Sums of squares for a spin-½ chain of period two with ZXX, XX and YY terms

Each cell n ∈ ℤ has two spins ½, with Pauli matrices (Xₙ, Yₙ, Zₙ) and (X′ₙ, Y′ₙ, Z′ₙ), and

H = Σₙ [Z′ₙXₙ₊₁X′ₙ₊₁ + 2 X′ₙXₙ₊₁ + 0.5 Y′ₙYₙ₊₁ − 0.25 YₙY′ₙ].

Bound the ground-state energy per cell, e, by writing H as a constant plus squares.

Bounds are rounded outwards (lower ones down, upper ones up), but values after ≈ are rounded to the nearest. Gaps come from the printed numbers.

Term by term, e ≥ −3.75. Anticommuting terms do better: (Z′₁X₂X′₂ + 2X′₁X₂ − 0.25Y₁Y′₁)² = 5.0625, which leaves 0.5Y′₁Y₂, so e ≥ −2.25 − 0.5 = −2.75.

A square A†A has a nonnegative mean, and a Pauli string's lies in [−1, 1]. Write ≃ for equality once summed over translates.
A = 2 + 2Y′₂Y₃ + Z′₁X₂X′₂ has A†A = 9 + 8Y′₂Y₃ + 4Z′₁X₂X′₂ ≃ 9 + 8Y′₁Y₂ + 4Z′₁X₂X′₂.
B = 9 − Y₁Y′₁ + 8X′₁X₂ + 3Z′₁X₂X′₂ has B†B = 155 − 18Y₁Y′₁ + 144X′₁X₂ + 54Z′₁X₂X′₂.
The summand of H is then ≃ (1/16) A†A + (1/72) B†B − 391/144, so e ≥ −391/144 ≈ −2.7153.

Matrix-product states of bond dimension χ give e ≤ −2.6797 (χ = 2), −2.68883 (χ = 4) and −2.68884 (χ = 8 to 32). From its unrounded means, the best has ⟨A†A⟩ = 0.161 and ⟨B†B⟩ = 1.177. With their weights these contribute 0.0101 + 0.0163 = 0.0264, which up to rounding is its excess over −391/144. The best product state found has −2.20183, which puts the correlation energy at about 0.48701. Gaps to −2.68884 below are fractions of that.

A semidefinite program finds the best squares built from all strings, of limited length, in a window of sites (ordered 1, 1′, 2, …), with leftover terms of H bounded by their size:

most factors | most sites spanned | window | strings | e ≥ | gap | time
1 | 1 | 4 | 13 | −3.75 | 218% | 0.01 s
1 | 1 | 12 | 37 | −3.75 | 218% | 0.02 s
2 | 2 | 4 | 40 | −2.75001 | 13% | 0.02 s
2 | 2 | 10 | 112 | −2.6959 | 1.4% | 0.2 s
2 | 3 | 6 | 100 | −2.6924 | 0.73% | 0.09 s
3 | 3 | 4 | 112 | −2.75001 | 13% | 0.05 s
3 | 3 | 6 | 208 | −2.68960 | 0.16% | 0.7 s
2 | 3 | 10 | 184 | −2.6913 | 0.51% | 0.9 s
3 | 4 | 6 | 397 | −2.68958 | 0.15% | 5 s

So −2.68958 ≤ e ≤ −2.68884. The lower bound comes from the row (3, 4, 6), by a separate certificate that is not printed. The row (2, 3, 6) falls from −2.6924 to −2.6938 when the squares may not use Z′ₙYₙ₊₁ anywhere, −2.6938 without X′ₙ, −2.6936 without Z′ₙXₙ₊₁, −2.6933 without X′ₙZₙ₊₁, −2.6933 without Y′ₙZₙ₊₁, −2.6931 without Y′ₙ, −2.6931 without Z′ₙZₙ₊₁ and −2.6930 without Y′ₙYₙ₊₁. Other strings, which it uses no more than these, were not tested.

uncertified mean | best row's optimum | trial state
Z′ₙXₙ₊₁X′ₙ₊₁ | −0.332 | −0.331
X′ₙXₙ₊₁ | −0.935 | −0.936
Y′ₙYₙ₊₁ | −0.939 | −0.940
YₙY′ₙ | 0.069 | 0.065